Lowest level of a nonomino with attractive walls

· A B · ·
· C D E F
G H I · ·

In the union of these 9 unit squares, a particle has the energy ∫|∇ψ|² + ∮αψ², so that ∂ψ/∂n + αψ = 0 on the boundary. Here α = −1 on every wall. Bound the lowest eigenvalue λ, in the continuum. Where is the coarse lower bound's slack?

Bounds are rounded outwards (lower ones down, upper ones up). Gaps come from the printed bounds.

A constant ψ gives λ ≤ (−1×16)/9 = −16/9. Along a straight run of squares, the energy per unit probability is at least the lowest level of an interval with the same length and end coefficients.

direction | runs | length | α at the ends | level ≥
along x | AB | 2 | −1, −1 | −1.4393
along x | CDEF | 4 | −1, −1 | −1.0665
along x | GHI | 3 | −1, −1 | −1.1691
along y | ACH, BDI | 3 | −1, −1 | −1.1691
along y | E, F, G | 1 | −1, −1 | −2.3821

No square's two runs are cheaper than G's, so slicing gives λ ≥ −3.5512.

From above, try a piecewise bilinear ψ with these corner values:

 ·  0  0  1  ·  ·
 ·  0  0  1  5 14
 1  0  0  1  5 14
 1  0  0  1  ·  ·

Summed over A to I, ∫|∇ψ|² = (0 + 6 + 0 + 6 + 96 + 486 + 6 + 0 + 6)/6 = 101 and ∫ψ² = (0 + 12 + 0 + 12 + 372 + 3492 + 12 + 0 + 12)/36 = 326/3. The integral of ψ² is 415 where α = −1. So λ ≤ −471/163 ≤ −2.889.

Hersch's method gives each shared edge its own number p, and adds p∫ψ² over that edge to the energy on one side and −p∫ψ² on the other, which changes nothing in total. Each square then separates into intervals with these Robin coefficients at their ends (α at walls), and λ is at least the lowest square's level. The table gives each interval's two coefficients and its ground state, with rounded constants and coordinates measured within the square, and adds up the exact levels, each rounded down.

square | x ends: ground state | y ends: ground state | level ≥
A | (−1, −0.799): cosh(1.46(1−x) − 0.62) | (0.396, −1): cosh(1.11y + 0.37) | −2.1230 − 1.2294 = −3.3524
B | (0.799, −1): cosh(1.03x + 1.0) | (−0.929, −1): cosh(1.51y − 0.72) | −1.0669 − 2.2853 = −3.3522
C | (−1, −0.975): cosh(1.53(1−x) − 0.75) | (−0.527, −0.396): cosh(1.00(1−y) − 0.42) | −2.3473 − 1.0045 = −3.3518
D | (0.975, −2.201): cosh(2.22x + 0.47) | (0.904, 0.929): cos(1.26y − 0.62) | −4.9342 + 1.5842 = −3.3500
E | (2.201, −1.096): sinh(0.985x + 0.48) | (−1, −1): cosh(1.54y − 0.77) | −0.9709 − 2.3821 = −3.3530
F | (1.096, −1): sinh(0.985x + 1.5) | (−1, −1): cosh(1.54y − 0.77) | −0.9708 − 2.3821 = −3.3529
G | (−1, 1.096): sinh(0.985(1−x) + 1.5) | (−1, −1): cosh(1.54y − 0.77) | −0.9708 − 2.3821 = −3.3529
H | (−1.096, −0.707): cosh(1.48(1−x) − 0.52) | (−1, 0.527): cosh(1.08(1−y) + 0.53) | −2.1807 − 1.1718 = −3.3525
I | (0.707, −1): cosh(1.05x + 0.82) | (−1, −0.904): cosh(1.50(1−y) − 0.70) | −1.1004 − 2.2526 = −3.3530

Hence λ ≥ −3.3530, set by E and I. Subdividing tightens this. Each row below uses the optimal p on its grid for the lower bound, and Rayleigh–Ritz with piecewise biquadratic functions for the upper one. Graded parts grow as 1:3:5:… from both ends.

parts per side | numbers p | functions | lower | upper | gap/(−upper) | time
1 | 10 | 53 | −3.3529 | −3.3471 | 0.17% | 7 ms
2 equal | 56 | 177 | −3.3524 | −3.3493 | 0.093% | 20 ms
4 graded | 256 | 641 | −3.35084 | −3.35009 | 0.022% | 30 ms
8 graded | 1088 | 2433 | −3.35042 | −3.35022 | 0.0060% | 0.1 s
16 graded | 4480 | 9473 | −3.350290 | −3.350241 | 0.0015% | 0.4 s

With undivided squares, the best p makes all 9 levels equal, and their Lagrange multipliers act as probabilities. On the best trial state the 9 inequalities have a total slack of −3.350241 − (−3.3529) ≈ 0.0027. The shares, uncertified, are:

square | multiplier | trial probability | slack
F | 88.7% | 89.0% | 0.2%
E | 9.9% | 9.8% | 33.1%
D | 0.4% | 0.3% | 25.1%
G | 0.4% | 0.3% | 1.4%
B | 0.2% | 0.2% | 17.9%
I | 0.2% | 0.2% | 18.7%
H | 0.1% | 0.1% | 2.7%
the other two together | 0.1% | 0.1% | 0.9%